Frustrating spins 1 on a 6-site fragment of the face-centred cubic lattice

All 6 sites have spin s = 1. H = Σ J Sᵢ·Sⱼ over 9 bonds:
J = 1 on 1–2, 1–4, 1–5, 2–3, 3–5, 3–6
J = x on 2–5, 2–6, 5–6
As x rises from 0, bound the first point x* at which the ground state's total spin changes.

Bounds are rounded outwards (lower ones down, upper ones up), and the intercepts and slopes of the states' lines are rounded up. Percentages come from the printed bounds.

Write H = A + xB. For x ≤ 0, Lieb–Mattis applies to the sublattices {1,3} and {2,4,5,6}, of spins 2×1 = 2 and 4×1 = 4, so S = 2. Let E be the lowest energy with S = 2, and F that of the other 6 sectors. Certified diagonalization (<0.1 s) gives, at x = 0:
S | multiplets | energy ≥ | slope ⟨B⟩ ≤
0 | 15 | −6.395 | 0.812
1 | 36 | −7.185 | 1.861
2 | 40 | −7.884 | 2.883
3 | 29 | −5.610 | 2.846
4 | 15 | −2.584 | 2.822
5 | 5 | 1.267 | 2.867
The one sector left out has energy ≥ 5.999.

Split B into solvable pieces, with S(…) summing spins:
  0.5 S(2,5,6)² ≥ 0
Subtract the squares' s(s+1) terms, 1.5×2 = 3. So B ≥ −3. By Weyl, F ≥ −7.185 − 3x while E's state at x = 0 gives E ≤ −7.883 + 2.883x, so x* ≥ 0.698/5.883 ≥ 0.118.

E and F are concave, so they lie above their chords and below their states' lines ⟨A⟩ + x⟨B⟩. The spin holds while one of E's lines is under F's chords, and has changed once one of F's lines is under E's chords. A coarse scan first finds the spin changed at x = 0.5, so start there.
x = 0.5: E ≥ −6.48 with line −7.819 + 2.681x, and F ≥ −6.838 (S = 1) with line −6.857 + 0.042x.
  −7.819 + 2.681x minus F's chord is −0.634 at 0 and 0.3595 at 0.5, so x* ≥ 0.5×0.634/0.9935 ≥ 0.319.
  −6.857 + 0.042x minus E's chord is 1.027 at 0 and −0.356 at 0.5, so x* ≤ 0.5×1.027/1.383 ≤ 0.372.
x = 0.35: E ≥ −6.89 with line −7.862 + 2.78x, and F ≥ −6.858 (S = 1) with line −6.948 + 0.259x.
  [0, 0.35] is safe: at worst, at 0.35, −6.889 < −6.858.
  −7.862 + 2.78x minus F's chord is −0.031 at 0.35 and 0.366 at 0.5, so x* ≥ 0.35 + 0.15×0.031/0.397 ≥ 0.3617.
  −6.948 + 0.259x minus E's chord is 0.03265 at 0.35 and −0.3385 at 0.5, so x* ≤ 0.35 + 0.15×0.03265/0.37115 ≤ 0.3632.
x = 0.364: E ≥ −6.8509 with line −7.8601 + 2.7727x, and F ≥ −6.8543 (S = 1) with line −6.9383 + 0.231x.
  −7.8601 + 2.7727x minus F's chord is −0.031655 at 0.35 and 0.0034628 at 0.364, so x* ≥ 0.35 + 0.014×0.031655/0.0351178 ≥ 0.3626.
  −6.9383 + 0.231x minus E's chord is 0.03255 at 0.35 and −0.003316 at 0.364, so x* ≤ 0.35 + 0.014×0.03255/0.035866 ≤ 0.3628.

So 0.3626 ≤ x* ≤ 0.3628. The width is 0.055% of the lower end, and Weyl's bound reached 33% of that end. To first order in x, S = 1 would cross at (−7.185 + 7.884)/(2.883 − 1.861) ≈ 0.684. Classical spins start to cant near 0.333. Further diagonalization finds a ground state with S = 1 at x = 0.364 and 0.5; S = 0 at x = 1, 1.5 and 2; S = 1 at x = 3, 5 and 10.